Relaxation rate of a birth–death process with inflow

A count n = 0, 1, 2, … rises by one at rate b(n) = 3 (inflow) and falls by one at rate d(n) = n + 10n/(n² + 25) (decay + substrate-inhibited removal). Bound the generator's gap Δ, with no cut-off on n.

Bounds are rounded outwards (lower ones down, upper ones up), and the constant B in Hardy's inequality is rounded up. Percentages come from the printed bounds.

For any observable f, the differences f(n+1) − f(n) decay under a tridiagonal matrix whose row n is −d(n), a(n) = b(n) + d(n+1), −b(n+1). Constants drop out, so its lowest level is Δ. A positive trial vector with successive ratios v(n) gives Chen's Barta-type bound Δ ≥ inf κ(n), κ = a(n) − d(n)/v(n−1) − b(n+1)v(n).
With v = 1, κ = (n⁴ + 2n³ + 41n² + 40n + 900)/[(n² + 25)(n² + 2n + 26)], and runs 18/13, 1.31, 1.19, 1.09, 42/41, 60/61, 0.962, 0.953, 0.950, 0.951, 0.953, …. Its least value is at n = 8, so Δ ≥ 0.950.
With v = 21/20, κ = (20n⁵ + 397n⁴ + 1934n³ + 15407n² + 31850n + 337050)/[420(n² + 25)(n² + 2n + 26)], and runs 1.23, 1.22, 1.17, 1.13, 1.11, 1.12, 1.14, …. Its least value is at n = 4, so Δ ≥ 1.11.

From π(n+1)/π(n) = b(n)/d(n+1), the equilibrium π runs 0.105, 0.228, 0.254, 0.196, 0.118, 0.059, 0.025, 0.0096, 0.0032, …, with median 2. Hardy's inequality gives Δ ≥ 1/(4B), where B is the largest product of a tail's probability and the resistance Σ1/(πb) between it and the median. From the unrounded π, the largest on each side are 0.333 × 1.46 for n ≤ 1 and 0.217 × 3.01 for n ≥ 4. So Δ ≥ 1/(4 × 0.654) ≥ 0.382.

To force κ ≥ x, take p(n) = b(n+1)v(n) from the pivots p(n) = a(n) − x − b(n)d(n)/p(n−1):
n | b | d | a | p at x = 1.16, rounded down | at 1.17, up
0 | 3 | 0 | 57/13 | 3.224 | 3.215
1 | 3 | 18/13 | 165/29 | 3.241 | 3.228
2 | 3 | 78/29 | 117/17 | 3.232 | 3.213
3 | 3 | 66/17 | 327/41 | 3.211 | 3.181
4 | 3 | 204/41 | 9 | 3.191 | 3.138
5 | 3 | 6 | 609/61 | 3.182 | 3.078
6 | 3 | 426/61 | 405/37 | 3.201 | 2.97
7 | 3 | 294/37 | 1059/89 | 3.291 | 2.703
8 | 3 | 792/89 | 681/53 | 3.577 | 1.803
9 | 3 | 522/53 | 13.8 | 4.379 | −3.757
10 | 3 | 10.8 | 1077/73 | – | –
As p(9) ≥ (4/3)b(10), continue with v = 4/3. Then κ(10 + j) − 1.16 ≥ (25j⁵ + 1184j⁴ + 23653j³ + 244024j² + 1286530j + 2725500)/[100(j² + 22j + 146)(j² + 20j + 125)] ≥ 0, so Δ ≥ 1.16. The pivot −3.757 shows that a finite block has a level at or below 1.17, so Δ ≤ 1.17.

The same two tests, with x optimized:
pivots kept | tail v | Δ ≥ | Δ ≤ | width over the best upper bound | seconds
2 | 11/10 | 1.118 | 2.90 | 153% | 0.2
4 | 11/10 | 1.133 | 1.71 | 50% | 0.2
6 | 11/10 | 1.149 | 1.32 | 15% | 0.2
9 | 21/20 | 1.16335 | 1.175 | 1.0% | 0.2
11 | 21/20 | 1.16364 | 1.1649 | 0.11% | 0.2
13 | 51/50 | 1.16369 | 1.16378 | 0.0077% | 0.2
15 | 51/50 | 1.16369 | 1.16370 | <0.001% | 0.2

So 1.16369 ≤ Δ ≤ 1.16370, a width of under 0.001% of the upper bound. Hardy reaches 33% of that bound, and v = 21/20 reaches 95%. The test function n has ⟨b⟩/Var n ≈ 3.00/2.56, about 1.01 times that bound (uncertified).